Anticommuting sets for a compass model in a field on a graph of seven sites and seven bonds

Each site has a spin ½ with Pauli matrices X, Y, Z, and a string is a product of these. Enclose the lowest eigenvalue E₀ of
  (a) H = −3Z₁Z₂ − 2Y₁Y₃ − 3X₂X₄ − 2X₃X₅ − 2Z₄Z₆ − 2Y₅Y₆ − 2Z₅Z₇ − 2Z₁ − Z₂ − Z₃ − 2Z₄ − 2Z₅ − Z₆ − Z₇
  (b) H = −3X₁X₂ − 3Z₁Z₃ − 3Z₂Z₄ − 2X₃X₅ − 3X₄X₆ − 2Z₅Z₆ − Y₅Y₇ − Y₁ − 2Y₂ − Y₃ − Y₄ − 2Y₅ − Y₆ − Y₇

Bounds are rounded outwards (lower ones down, upper ones up). Percentages come from the rounded numbers as printed.

(a) Giving each term its own lowest eigenvalue, E₀ ≥ −26. These terms anticommute:
  Z₁Z₂ with Y₁Y₃, X₂X₄
  Y₁Y₃ with X₃X₅, Z₁, Z₃
  X₂X₄ with Z₄Z₆, Z₂, Z₄
  X₃X₅ with Y₅Y₆, Z₅Z₇, Z₃, Z₅
  Z₄Z₆ with Y₅Y₆
  Y₅Y₆ with Z₅Z₇, Z₅, Z₆
A sum Σ aP of mutually anticommuting strings squares to Σ a², so it is at least −√(Σ a²). Splitting the terms into such groups,
  −2Z₁ − 2Y₁Y₃ ≥ −√(4 + 4) = −2√2
  −3Z₁Z₂ − 3X₂X₄ ≥ −√(9 + 9) = −3√2
  −2X₃X₅ − 2Z₅ − 2Y₅Y₆ ≥ −√(4 + 4 + 4) = −2√3
  −Z₂ − Z₃ − 2Z₄ − Z₆ − 2Z₄Z₆ − Z₇ − 2Z₅Z₇ ≥ −10 (term by term)
and E₀ ≥ −10 − 5√2 − 2√3 ≥ −20.5352.

Putting a = ⟨P⟩ gives Σ⟨P⟩² ≤ 1 on any such set. These inequalities can be added with weights, even where the sets overlap. The weighted sets
  1 × {Z₁Z₂, Y₁Y₃}
  2 × {Y₁Y₃, Z₁}
  2 × {Z₁Z₂, X₂X₄}
  1 × {X₂X₄, Z₂}
  2 × {X₂X₄, Z₄}
  1 × {Y₁Y₃, X₃X₅, Z₃}
  2 × {X₂X₄, Z₄Z₆}
  2 × {X₃X₅, Y₅Y₆, Z₅}
  1 × {Y₅Y₆, Z₆}
  1 × {Z₇}
  2 × {X₃X₅, Y₅Y₆, Z₅Z₇}
add up to 3⟨Z₁Z₂⟩² + 4⟨Y₁Y₃⟩² + 7⟨X₂X₄⟩² + 5⟨X₃X₅⟩² + 2⟨Z₄Z₆⟩² + 5⟨Y₅Y₆⟩² + 2⟨Z₅Z₇⟩² + 2⟨Z₁⟩² + ⟨Z₂⟩² + ⟨Z₃⟩² + 2⟨Z₄⟩² + 2⟨Z₅⟩² + ⟨Z₆⟩² + ⟨Z₇⟩² ≤ 17. By Cauchy–Schwarz, with each squared coupling divided by its coefficient in that sum,
  ⟨H⟩² ≤ 17·(9/3 + 4/4 + 9/7 + 4/5 + 4/2 + 4/5 + 4/2 + 4/2 + 1 + 1 + 4/2 + 4/2 + 1 + 1) = 12427/35,
so E₀ ≥ −18.8430.

For an upper bound, start from the state with Z₁ = Z₂ = Z₃ = Z₄ = Z₅ = Z₆ = Z₇ = 1. With c = cos θ and s = sin θ, U = exp(iθG/2) has U†PU = cP + i·sPG if P anticommutes with G. Apply U in turn for
  G = Y₂X₄, c₁ = 12/13, s₁ = −5/13
  G = X₃Y₅, c₂ = 12/13, s₂ = −5/13
  G = X₁Y₃, c₃ = 24/25, s₃ = 7/25
  G = Y₅X₆, c₄ = 24/25, s₄ = 7/25
Only products of the fixed strings have nonzero means in the starting state, so ⟨Z₁Z₂⟩ = c₁c₃ = 288/325, ⟨Y₁Y₃⟩ = s₃ = 7/25, ⟨X₂X₄⟩ = −s₁ = 5/13, ⟨X₃X₅⟩ = −s₂c₃c₄ = 576/1625, ⟨Z₄Z₆⟩ = c₁c₄ = 288/325, ⟨Y₅Y₆⟩ = s₄ = 7/25, ⟨Z₅Z₇⟩ = ⟨Z₅⟩ = c₂c₄ = 288/325, ⟨Z₁⟩ = c₃ = 24/25, ⟨Z₂⟩ = ⟨Z₄⟩ = c₁ = 12/13, ⟨Z₃⟩ = c₂c₃ = 288/325, ⟨Z₆⟩ = c₄ = 24/25, ⟨Z₇⟩ = 1. This gives ⟨H⟩ = −3·(288/325) − 2·(7/25) − 3·(5/13) − 2·(576/1625) − 2·(288/325) − 2·(7/25) − 2·(288/325) − 2·(24/25) − 12/13 − 288/325 − 2·(12/13) − 2·(288/325) − 24/25 − 1 ≤ −18.4935.

Hence −18.8430 ≤ E₀ ≤ −18.4935, a gap of 1.9% of the trial energy's depth below the spectrum's mean (at 0). Numerically (uncertified) E₀ ≈ −18.5215, so the lower bound has 92% of the slack. In the numerical ground state the sets have Σ⟨P⟩² ≈ 0.89, 1.00, 0.92, 1.00, 1.00, 0.99, 0.94, 1.00, 1.00, 1.00, 1.00. Equality in the bound would need, among other things, ⟨Y₁Y₃⟩ ≈ 0.45, ⟨Y₅Y₆⟩ ≈ 0.36 and ⟨X₂X₄⟩ ≈ 0.39, where that state has 0.31, 0.27 and 0.36.

(b) Term by term, E₀ ≥ −26. These terms anticommute:
  X₁X₂ with Z₁Z₃, Z₂Z₄, Y₁, Y₂
  Z₁Z₃ with X₃X₅, Y₁, Y₃
  Z₂Z₄ with X₄X₆, Y₂, Y₄
  X₃X₅ with Z₅Z₆, Y₅Y₇, Y₃, Y₅
  X₄X₆ with Z₅Z₆, Y₄, Y₆
  Z₅Z₆ with Y₅Y₇, Y₅, Y₆
Grouping the terms,
  −3X₁X₂ − 2Y₂ − 3Z₂Z₄ ≥ −√(9 + 4 + 9) = −√22
  −3Z₁Z₃ − Y₃ − 2X₃X₅ ≥ −√(9 + 1 + 4) = −√14
  −3X₄X₆ − 2Z₅Z₆ − Y₆ ≥ −√(9 + 4 + 1) = −√14
  −Y₁ − Y₄ − 2Y₅ − Y₇ − Y₅Y₇ ≥ −6 (term by term)
and E₀ ≥ −6 − 2√14 − √22 ≥ −18.1738.

The weighted sets
  4 × {X₁X₂, Z₁Z₃, Y₁}
  5 × {X₁X₂, Z₂Z₄, Y₂}
  3 × {Z₁Z₃, X₃X₅, Y₃}
  4 × {Z₂Z₄, X₄X₆, Y₄}
  4 × {X₃X₅, Z₅Z₆, Y₅}
  3 × {X₄X₆, Z₅Z₆, Y₆}
  2 × {Y₇}
  2 × {X₃X₅, Z₅Z₆, Y₅Y₇}
add up to 9⟨X₁X₂⟩² + 7⟨Z₁Z₃⟩² + 9⟨Z₂Z₄⟩² + 9⟨X₃X₅⟩² + 7⟨X₄X₆⟩² + 9⟨Z₅Z₆⟩² + 2⟨Y₅Y₇⟩² + 4⟨Y₁⟩² + 5⟨Y₂⟩² + 3⟨Y₃⟩² + 4⟨Y₄⟩² + 4⟨Y₅⟩² + 3⟨Y₆⟩² + 2⟨Y₇⟩² ≤ 27. By Cauchy–Schwarz,
  ⟨H⟩² ≤ 27·(9/9 + 9/7 + 9/9 + 4/9 + 9/7 + 4/9 + 1/2 + 1/4 + 4/5 + 1/3 + 1/4 + 4/4 + 1/3 + 1/2) = 17817/70,
so E₀ ≥ −15.9540.

For an upper bound, start from the state with Y₁ = Y₂ = Y₃ = Y₄ = Y₅ = Y₆ = Y₇ = 1. Apply U in turn for
  G = Z₄X₆, c₁ = 3/5, s₁ = 4/5
  G = X₁Z₃, c₂ = 3/5, s₂ = −4/5
  G = X₂Z₄, c₃ = 15/17, s₃ = −8/17
  G = X₁Z₂, c₄ = 15/17, s₄ = 8/17
Then ⟨X₁X₂⟩ = c₃s₄ = 120/289, ⟨Z₁Z₃⟩ = −s₂c₄ = 12/17, ⟨Z₂Z₄⟩ = −s₃ = 8/17, ⟨X₃X₅⟩ = ⟨Z₅Z₆⟩ = 0, ⟨X₄X₆⟩ = s₁c₃ = 12/17, ⟨Y₅Y₇⟩ = ⟨Y₅⟩ = ⟨Y₇⟩ = 1, ⟨Y₁⟩ = c₂c₄ = 9/17, ⟨Y₂⟩ = c₃c₄ = 225/289, ⟨Y₃⟩ = c₂ = 3/5, ⟨Y₄⟩ = c₁c₃ = 9/17, ⟨Y₆⟩ = c₁ = 3/5. This gives ⟨H⟩ = −3·(120/289) − 3·(12/17) − 3·(8/17) − 3·(12/17) − 1 − 9/17 − 2·(225/289) − 3/5 − 9/17 − 2 − 3/5 − 1 ≤ −14.7086.

Hence −15.9540 ≤ E₀ ≤ −14.7086, a gap of 8.5% of the trial energy's depth below the spectrum's mean (at 0). Numerically E₀ ≈ −15.4769, so the upper bound has 62% of the slack. In the ground state the sets have Σ⟨P⟩² ≈ 0.94, 0.96, 0.91, 0.94, 0.99, 0.91, 1.00, 0.99. Equality in the bound would need, among other things, ⟨X₁X₂⟩ ≈ 0.56, ⟨Z₂Z₄⟩ ≈ 0.56 and ⟨Z₁Z₃⟩ ≈ 0.73, where that state has 0.47, 0.47 and 0.67.